Two-electron density-matrix bounds for thionylimide (HNSO), (14e, 11o)

The model geometry is planar Cs, with these bond lengths in Å: N–S 1.52; S–O 1.47; N–H 1.03. Angles: O–S–N 120°, H–N–S 115°. Dihedral: H–N–S–O 0°. H is the Coulomb Hamiltonian of 14 electrons in the 11 natural orbitals of a ¹A′ CASSCF/cc-pVDZ solution, with 9 inner orbitals (8 a′, 1 a″) kept full. This finite model is defined by its integrals in double precision, and its lower bounds say nothing about the continuum.

Orbitals (Cs labels; main atomic weights):
1 (a′): σ(N–S); N 2s 40%, S 3p 29%
2 (a′): σ(N–S); N 2p 40%, O 2p 24%, S 3p 23%
3 (a″): π(N–S, S–O); S 3p 54%, O 2p 29%
4 (a′): σ(N–H); N 2p 50%, H 1s 32%
5 (a′): mixed; O 2p 67%, S 3p 16%
6 (a′): σ(S–O); O 2p 56%, N 2p 29%
7 (a″): nonbonding π; O 2p 48%, N 2p 47%
8 (a″): π*(N–S, S–O); S 3p 43%, N 2p 34%
9 (a′): σ*(N–S, S–O); S 3p 32%, N 2p 19%, S 3s 17%, non-valence 10%
10 (a′): σ*(N–S, S–O); S 3p 50%, O 2p 15%, non-valence 17%
11 (a′): σ*(N–H); H 1s 57%, N 2p 30%

The determinant Φ with occupations |22222220000⟩ lies at −527.3273 hartree. E is H's lowest singlet eigenvalue, in millihartree (mEh) from there, and −E will be called the correlation energy. How closely does each positivity condition bound E, and what does it forbid?

Energy bounds are rounded outwards (lower ones down, upper ones up). The gaps and percentages that follow come from the printed numbers, and are rounded down where marked ≥.

⟨H⟩ is linear in the one- and two-electron density matrices (the moments), so its minimum under conditions that every state obeys is a lower bound, here certified in interval arithmetic. The minimizing moments are called the optimum. With annihilators a, occupations n = a†a and their total N, ⟨B†B⟩ ≥ 0 for any linear combination B of monomials aa (D), a†a† (Q) or a†a (G). For aaa (T1) or a†aa (T2), the three-electron terms cancel in ⟨B†B + BB†⟩ ≥ 0. The moments are spin-invariant, and obey the sum rules ⟨X(N − 14)⟩ = ⟨XS_z⟩ = 0 for X = 1 or a†a. So the 14 electrons form 28 singlet and 63 triplet pairs, and the 8 holes 10 and 18. The 2,041 distinct moments fill blocks of these sizes.
operators | A′ | A″
D, Q, spin 0 | 42 | 24
D, Q, spin 1 | 31 | 24
G, spin 0 | 73 | 48
G, spin 1 | 73 | 48
T1, spin 1/2 | 240 | 200
T1, spin 3/2 | 80 | 85
T2, spin 1/2 | 728 | 603
T2, spin 3/2 | 320 | 285

H couples Φ by V = 155 mEh to a function with occupations |22222202000⟩ that lies Δ = 625 above it, so those two alone reach about Δ/2 − √(V² + Δ²/4) = −36. Full CI (16,542 ¹A′ functions) gives a state Ψ with the leading weights |22222220000⟩ 0.903, |22222202000⟩ 0.025, |22222111100⟩ 0.012, |22221211010⟩ 0.0059, |22202220002⟩ 0.0057, |22221120110⟩ 0.0045 and occupations 1.994, 1.988, 1.979, 1.978, 1.973, 1.966, 1.919, 0.104, 0.046, 0.031, 0.022. Ψ proves E ≤ −168.748 and is numerically exact, so a lower bound's gap to that is its own slack. Among cheaper upper bounds, CISD (237 functions) gives −150.2, CISDT (1,440 functions) gives −159.1 and CISDTQ (5,042 functions) gives −167.60.

In the ladder, Pauli caps each spin orbital at one electron. An eigenvalue is the least value of a condition's mean square over B with coefficients of norm 1, and the last column has those below −10⁻⁵ of the next two conditions, at each optimum.
conditions | E ≥ | gap | gap over −E | seconds | eigenvalues
D | −21071 | 20902.252 | 12387% | 2.1 | Q −6.0, G −42
D+Pauli | −15375 | 15206.252 | 9011% | 2.2 | Q −1.0, G −11
DQ | −1980 | 1811.252 | 1073% | 2.7 | G −3.0, T1 −0.50
DG | −217.6 | 48.852 | 29% | 2.9 | Q −0.088, T1 −0.081
DQG | −188.8 | 20.052 | 12% | 3.3 | T1 −0.0056, T2 −0.010
DQG+T1 | −183.58 | 14.832 | 8.8% | 7.3 | T2 −0.0074
DQG+T2 | −169.671 | 0.923 | 0.55% | 87 | –
DQG+T1+T2 | −169.671 | 0.923 | 0.55% | 95 | –

D alone lets orbital 4 [σ(N–H)] hold 5.21 electrons, and Pauli closes 27% of the D gap.

The D+Pauli optimum violates Q, for example on orbitals 6 [σ(S–O)] and 7 [nonbonding π]. For B = a†₆↑a†₇↑, B†B = (1−n₆↑)(1−n₇↑) = 1 − n₆↑ − n₇↑ + n₆↑n₇↑ has the mean 0.004 in Ψ, but −0.924 in that optimum. In all, Q closes 88% of the D+Pauli gap. Imposing this inequality alone gains next to nothing. All of Q on these 2 orbitals gives E ≥ −15349, or 0.2% of the gain from Q.

The DQ optimum violates G, for example on orbitals 7 [nonbonding π] and 8 [π*(N–S, S–O)]. For B = a†₈↑a₇↑, B†B = n₇↑(1−n₈↑) = n₇↑ − n₇↑n₈↑ has the mean 0.947 in Ψ, but −0.574 in that optimum. In all, G closes 99% of the DQ gap. Imposing this inequality alone gains next to nothing. All of G on these 2 orbitals gains next to nothing.

The DG optimum violates Q, for example on orbitals 3 [π(N–S, S–O)], 7 [nonbonding π] and 8 [π*(N–S, S–O)]. Take B₁ = a†₈↑a†₈↓, B₂ = a†₇↑a†₇↓ and B₃ = a†₃↑a†₃↓.
rounded mean of | Ψ | DG
B₁†B₁ = (1−n₈↑)(1−n₈↓) = 1 − n₈↑ − n₈↓ + n₈↑n₈↓ | 0.931 | 0.910
B₂†B₂ = (1−n₇↑)(1−n₇↓) = 1 − n₇↑ − n₇↓ + n₇↑n₇↓ | 0.027 | 0.030
B₃†B₃ = (1−n₃↑)(1−n₃↓) = 1 − n₃↑ − n₃↓ + n₃↑n₃↓ | 0.005 | 0.013
B₁†B₂ = a₈↓a₈↑a†₇↑a†₇↓ = a†₇↑a†₇↓a₈↓a₈↑ | −0.156 | −0.187
B₁†B₃ = a₈↓a₈↑a†₃↑a†₃↓ = a†₃↑a†₃↓a₈↓a₈↑ | −0.063 | −0.123
B₂†B₃ = a₇↓a₇↑a†₃↑a†₃↓ = a†₃↑a†₃↓a₇↓a₇↑ | 0.011 | −0.013
For B = B₁ + 2B₂ + 2B₃, the last column gives ⟨B†B⟩ = 0.910 + 4×0.030 + 4×0.013 − 4×0.187 − 4×0.123 − 8×0.013 = −0.262, against 0.271 in Ψ. In all, Q closes 59% of the DG gap. Imposing this 3×3 block alone gives E ≥ −216.2, or 4.9% of the gain from Q. All of Q on these 3 orbitals gives E ≥ −214.9, or 9.4% of that gain.

The DQG optimum violates T1, for example on orbitals 4 [σ(N–H)], 5 [mixed], 6 [σ(S–O)] and 10 [σ*(N–S, S–O)]. Take B₁ = a₁₀↑a₅↑a₄↑ and B₂ = a₁₀↑a₆↑a₅↑ (braces are anticommutators).
rounded mean of | Ψ | DQG
{B₁†, B₁} = n₄↑n₅↑n₁₀↑ + (1−n₄↑)(1−n₅↑)(1−n₁₀↑) = 1 − n₄↑ − n₅↑ − n₁₀↑ + n₄↑n₅↑ + n₄↑n₁₀↑ + n₅↑n₁₀↑ | 0.0035 | 0.0016
{B₂†, B₂} = n₅↑n₆↑n₁₀↑ + (1−n₅↑)(1−n₆↑)(1−n₁₀↑) | 0.0028 | 0.0001
{B₁†, B₂} = −[n₅↑n₁₀↑ − (1−n₅↑)(1−n₁₀↑)]a†₄↑a₆↑ = (1 − n₅↑ − n₁₀↑)a†₄↑a₆↑ | −0.0011 | −0.0015
In the last column the cross term's size exceeds the Cauchy–Schwarz limit √(0.0016×0.0001) = 0.0004. For B = B₁ + B₂, ⟨B†B + BB†⟩ = 0.0016 + 0.0001 − 2×0.0015 = −0.0013, against 0.0041 in Ψ. In all, T1 closes 26% of the DQG gap. Imposing this 2×2 block alone gains next to nothing. All of T1 on these 4 orbitals gains next to nothing.

The DQG optimum violates T2, for example on orbitals 4 [σ(N–H)], 8 [π*(N–S, S–O)] and 11 [σ*(N–H)]. For B = a†₈↓a₁₁↑a₄↑, {B†, B} = n₄↑(1−n₈↓)n₁₁↑ + (1−n₄↑)n₈↓(1−n₁₁↑) = n₈↓ − n₄↑n₈↓ + n₄↑n₁₁↑ − n₈↓n₁₁↑ has the mean 0.0015 in Ψ, but −0.0015 in that optimum. In all, T2 closes 95% of the DQG gap. Imposing this inequality alone gains next to nothing. All of T2 on these 3 orbitals gives E ≥ −188.68, or 0.6% of the gain from T2.

The DQG+T1 optimum violates T2, for example on orbitals 4 [σ(N–H)], 9 [σ*(N–S, S–O)] and 11 [σ*(N–H)]. Take B₁ = a†₉↓a₁₁↑a₄↓ and B₂ = a†₉↑a₁₁↑a₄↑.
rounded mean of | Ψ | DQG+T1
{B₁†, B₁} = n₄↓(1−n₉↓)n₁₁↑ + (1−n₄↓)n₉↓(1−n₁₁↑) = n₉↓ − n₄↓n₉↓ + n₄↓n₁₁↑ − n₉↓n₁₁↑ | 0.0035 | 0.0018
{B₂†, B₂} = n₄↑(1−n₉↑)n₁₁↑ + (1−n₄↑)n₉↑(1−n₁₁↑) | 0.0017 | 0.0002
{B₁†, B₂} = −[n₁₁↑ + (1−n₁₁↑)]a†₄↓a†₉↑a₉↓a₄↑ = −a†₄↓a†₉↑a₉↓a₄↑ | −0.0003 | −0.0013
In the last column the cross term's size exceeds the Cauchy–Schwarz limit √(0.0018×0.0002) = 0.0006. For B = B₁ + 2B₂, ⟨B†B + BB†⟩ = 0.0018 + 4×0.0002 − 4×0.0013 = −0.0026, against 0.0091 in Ψ. In all, T2 closes 94% of the DQG+T1 gap. Imposing this 2×2 block alone gains next to nothing. All of T2 on these 3 orbitals gains next to nothing.

The optima's moments, here and above, are uncertified. In this selection, n with no arrow counts both spins, and S is an orbital's spin.
rounded mean of | Ψ | DQG+T1+T2 | DQG+T1 | DQG | DQ
n₁ | 1.994 | 1.994 | 1.991 | 1.990 | 1.931
n₂ | 1.988 | 1.987 | 1.983 | 1.982 | 1.626
n₃ | 1.979 | 1.978 | 1.974 | 1.972 | 1.713
n₄ | 1.978 | 1.978 | 1.976 | 1.974 | 1.044
n₅ | 1.973 | 1.972 | 1.967 | 1.966 | 1.066
n₆ | 1.966 | 1.965 | 1.961 | 1.961 | 1.108
n₇ | 1.919 | 1.918 | 1.910 | 1.907 | 1.011
n₈ | 0.104 | 0.106 | 0.125 | 0.133 | 1.276
n₉ | 0.046 | 0.047 | 0.050 | 0.048 | 1.220
n₁₀ | 0.031 | 0.032 | 0.036 | 0.037 | 1.006
n₁₁ | 0.022 | 0.023 | 0.028 | 0.029 | 0.998
a†₈↑a†₈↓a₇↓a₇↑ | −0.156 | −0.157 | −0.169 | −0.170 | −0.005
a†₁₁↑a†₁₁↓a₄↓a₄↑ | −0.079 | −0.079 | −0.082 | −0.085 | 0.018
a†₈↑a†₈↓a₃↓a₃↑ | −0.063 | −0.064 | −0.074 | −0.077 | 0.001
S₇·S₈ | −0.017 | −0.017 | −0.015 | −0.015 | 0.702
S₆·S₉ | −0.015 | −0.014 | −0.014 | −0.014 | 0.164

So −169.671 ≤ E ≤ −168.748. CISD provably holds at least 150.2/188.8 ≥ 79.5% of the correlation energy by DQG, and 150.2/169.671 ≥ 88.5% by DQG+T1+T2.